Density-matrix bounds for CaNC as the Ca–N bond stretches, (7e, 7o)

The model geometry is linear, with these bond lengths in Å: Ca–N 2.18; C–N 1.18. From there Ca–N is set to r = 1.9, 2.18, 2.6, 3.2, 3.7, 4.4 and 5.5 Å, the pieces moving rigidly. At each point H is the Coulomb Hamiltonian of 7 electrons in the 7 natural orbitals of a ²A₁ CASSCF/cc-pVDZ solution, with 13 inner orbitals (9 a₁, 2 b₁, 2 b₂) kept full. This finite model is defined by its integrals in double precision, and its lower bounds say nothing about the continuum.

Orbitals at 2.18 Å (C2v labels; main atomic weights):
1 (a₁): σ(C–N); N 2p 48%, C 2p 38%
2 (b₁), 3 (b₂): π(C–N); N 2p 65%, C 2p 33%
4 (a₁): σ on Ca; Ca 4s 81%, Ca 4p 15%
5 (b₁), 6 (b₂): π*(C–N); C 2p 61%, N 2p 34%
7 (a₁): σ*(C–N); C 2p 34%, N 2p 22%, C 2s 21%

E(r) is H's lowest doublet eigenvalue, in millihartree (mEh) from −769.110 hartree. The correlation energy will mean its depth below Φ, the high-spin determinant of these orbitals with most weight in that state. How do the lower bounds hold up along this path, and what do they prove about its shape?

Energy bounds are rounded outwards (lower ones down, upper ones up). The gaps and percentages that follow come from the printed numbers.

⟨H⟩ is linear in the one- and two-electron density matrices (the moments), so its minimum under conditions that every state obeys is a lower bound, here certified in interval arithmetic. The minimizing moments are called the optimum. With annihilators a, occupations n = a†a and their total N, ⟨B†B⟩ ≥ 0 for any linear combination B of monomials aa (D), a†a† (Q) or a†a (G). For aaa (T1) or a†aa (T2), the three-electron terms cancel in ⟨B†B + BB†⟩ ≥ 0. With S_z = S = 1/2, the sum rules are ⟨X(N↑ − 4)⟩ = ⟨X(N↓ − 3)⟩ = ⟨XS₊⟩ = 0 for X = 1 or a†a.

Full CI gives the trial state Ψ (²A₁), which is numerically exact, so the gaps below are the lower bounds' own slack.
r | natural occupations | weight of Φ | correlation energy | E ≤
1.9 Å | 1.98 1.96 1.96 1.00 0.04 0.04 0.02 | 0.95 | 102 | −68.014
2.18 Å | 1.98 1.96 1.96 1.00 0.04 0.04 0.02 | 0.95 | 104 | −103.768
2.6 Å | 1.98 1.95 1.95 1.00 0.05 0.05 0.02 | 0.95 | 106 | −89.888
3.2 Å | 1.98 1.95 1.95 1.00 0.05 0.05 0.02 | 0.94 | 108 | −46.012
3.7 Å | 1.98 1.95 1.95 1.00 0.05 0.05 0.02 | 0.94 | 109 | −15.242
4.4 Å | 1.98 1.95 1.95 1.00 0.05 0.05 0.02 | 0.94 | 110 | 15.721
5.5 Å | 1.98 1.95 1.95 1.00 0.05 0.05 0.02 | 0.94 | 111 | 46.360

Lower bounds, with each gap as a share of the correlation energy:
r | DQ | DQG | DQG+T1 | DQG+T1+T2
1.9 Å | −555 (477%) | −70.90 (2.8%) | −70.20 (2.1%) | −68.457 (0.43%)
2.18 Å | −595 (472%) | −106.84 (3.0%) | −106.07 (2.2%) | −104.243 (0.46%)
2.6 Å | −588 (470%) | −93.16 (3.1%) | −92.32 (2.3%) | −90.401 (0.48%)
3.2 Å | −554 (470%) | −49.44 (3.2%) | −48.58 (2.4%) | −46.560 (0.51%)
3.7 Å | −530 (472%) | −18.77 (3.2%) | −17.89 (2.4%) | −15.806 (0.52%)
4.4 Å | −507 (475%) | 12.04 (3.3%) | 12.99 (2.5%) | 15.143 (0.53%)
5.5 Å | −485 (479%) | 42.33 (3.6%) | 43.51 (2.6%) | 45.772 (0.53%)
mean seconds | 0.1 | 0.2 | 0.4 | 2.8

Next is the DQG optimum, uncertified. An eigenvalue is the least value of a condition's mean square over B with coefficients of norm 1 (– if above −10⁻⁵).
r | DQG gap | largest difference from Ψ's occupations | T1 eigenvalue | T2 eigenvalue | gap closed by T1
1.9 Å | 2.886 | 0.0040 | −0.00097 | −0.0015 | 24%
2.18 Å | 3.072 | 0.0043 | −0.0010 | −0.0016 | 25%
2.6 Å | 3.272 | 0.0046 | −0.0011 | −0.0018 | 26%
3.2 Å | 3.428 | 0.0051 | −0.0013 | −0.0023 | 25%
3.7 Å | 3.528 | 0.0056 | −0.0019 | −0.0030 | 25%
4.4 Å | 3.681 | 0.0069 | −0.0047 | −0.0063 | 26%
5.5 Å | 4.03 | 0.011 | −0.0095 | −0.012 | 29%

At 2.18 Å, Ψ has the leading weights |2221000⟩ 0.949, |2111110⟩ 0.015, |2021200⟩ 0.011 (digits are occupations of that point's natural orbitals, in order). The DQG optimum violates T1, for example on orbitals 1 [σ(C–N)] and 4 [σ on Ca]. For B = a₄↓a₄↑a₁↓ (braces are anticommutators), {B†, B} = n₁↓n₄↑n₄↓ + (1−n₁↓)(1−n₄↑)(1−n₄↓) = 1 − n₁↓ − n₄↑ − n₄↓ + n₁↓n₄↑ + n₁↓n₄↓ + n₄↑n₄↓ has the rounded mean 0.0000 in Ψ, but −0.0006 in that optimum. Alone, this inequality gains next to nothing.

At 5.5 Å, where the DQG gap is largest in mEh, Ψ has the leading weights |2221000⟩ 0.942, |2111110⟩ 0.017, |2021200⟩ 0.013. The DQG optimum violates T1, for example on orbitals 2 [π(C–N)], 4 [Ca 4sσ] and 5 [π*(C–N)]. Take B₁ = a₅↓a₅↑a₄↓ and B₂ = a₄↓a₂↓a₂↑.
rounded mean of | Ψ | DQG
{B₁†, B₁} = n₄↓n₅↑n₅↓ + (1−n₄↓)(1−n₅↑)(1−n₅↓) = 1 − n₄↓ − n₅↑ − n₅↓ + n₄↓n₅↑ + n₄↓n₅↓ + n₅↑n₅↓ | 0.963 | 0.963
{B₂†, B₂} = n₂↑n₂↓n₄↓ + (1−n₂↑)(1−n₂↓)(1−n₄↓) | 0.014 | 0.009
{B₁†, B₂} = [n₄↓ + (1−n₄↓)]a†₅↑a†₅↓a₂↓a₂↑ = a†₅↑a†₅↓a₂↓a₂↑ | −0.114 | −0.121
In the last column the cross term's size exceeds the Cauchy–Schwarz limit √(0.963×0.009) = 0.093. For B = B₁ + 6B₂, ⟨B†B + BB†⟩ = 0.963 + 36×0.009 − 12×0.121 = −0.165, against 0.099 in Ψ. Alone, this 2×2 block gives E ≥ 42.38, closing 1.2% of the gap.

That optimum also violates T2, for example on orbitals 2 [π(C–N)], 4 [Ca 4sσ] and 5 [π*(C–N)]. Take B₁ = a†₂↑a₅↓a₄↓ and B₂ = a†₅↑a₄↓a₂↓.
rounded mean of | Ψ | DQG
{B₁†, B₁} = (1−n₂↑)n₄↓n₅↓ + n₂↑(1−n₄↓)(1−n₅↓) = n₂↑ − n₂↑n₄↓ − n₂↑n₅↓ + n₄↓n₅↓ | 0.964 | 0.964
{B₂†, B₂} = n₂↓n₄↓(1−n₅↑) + (1−n₂↓)(1−n₄↓)n₅↑ | 0.015 | 0.010
{B₁†, B₂} = [n₄↓ + (1−n₄↓)]a†₅↑a†₅↓a₂↓a₂↑ = a†₅↑a†₅↓a₂↓a₂↑ | −0.114 | −0.121
In the last column the cross term's size exceeds the Cauchy–Schwarz limit √(0.964×0.010) = 0.098. For B = B₁ + 6B₂, ⟨B†B + BB†⟩ = 0.964 + 36×0.010 − 12×0.121 = −0.128, against 0.136 in Ψ. Alone, this 2×2 block gives E ≥ 42.37, closing 1.0% of the gap.

One point's lower bound and another's upper bound enclose E(5.5 Å) − E(2.18 Å), which the trial energies put at 150.128.
conditions | at least | at most | width over that
DQG | 42.33 − (−103.768) = 146.098 | 46.360 − (−106.84) = 153.2 | 4.7%
DQG+T1 | 43.51 − (−103.768) = 147.278 | 46.360 − (−106.07) = 152.43 | 3.4%
DQG+T1+T2 | 45.772 − (−103.768) = 149.54 | 46.360 − (−104.243) = 150.603 | 0.71%
DQG proves that 2.18 Å is the lowest of these points in this orbital space, whereas DQ cannot rule out 1.9 Å, 2.6 Å, 3.2 Å, 3.7 Å, 4.4 Å or 5.5 Å.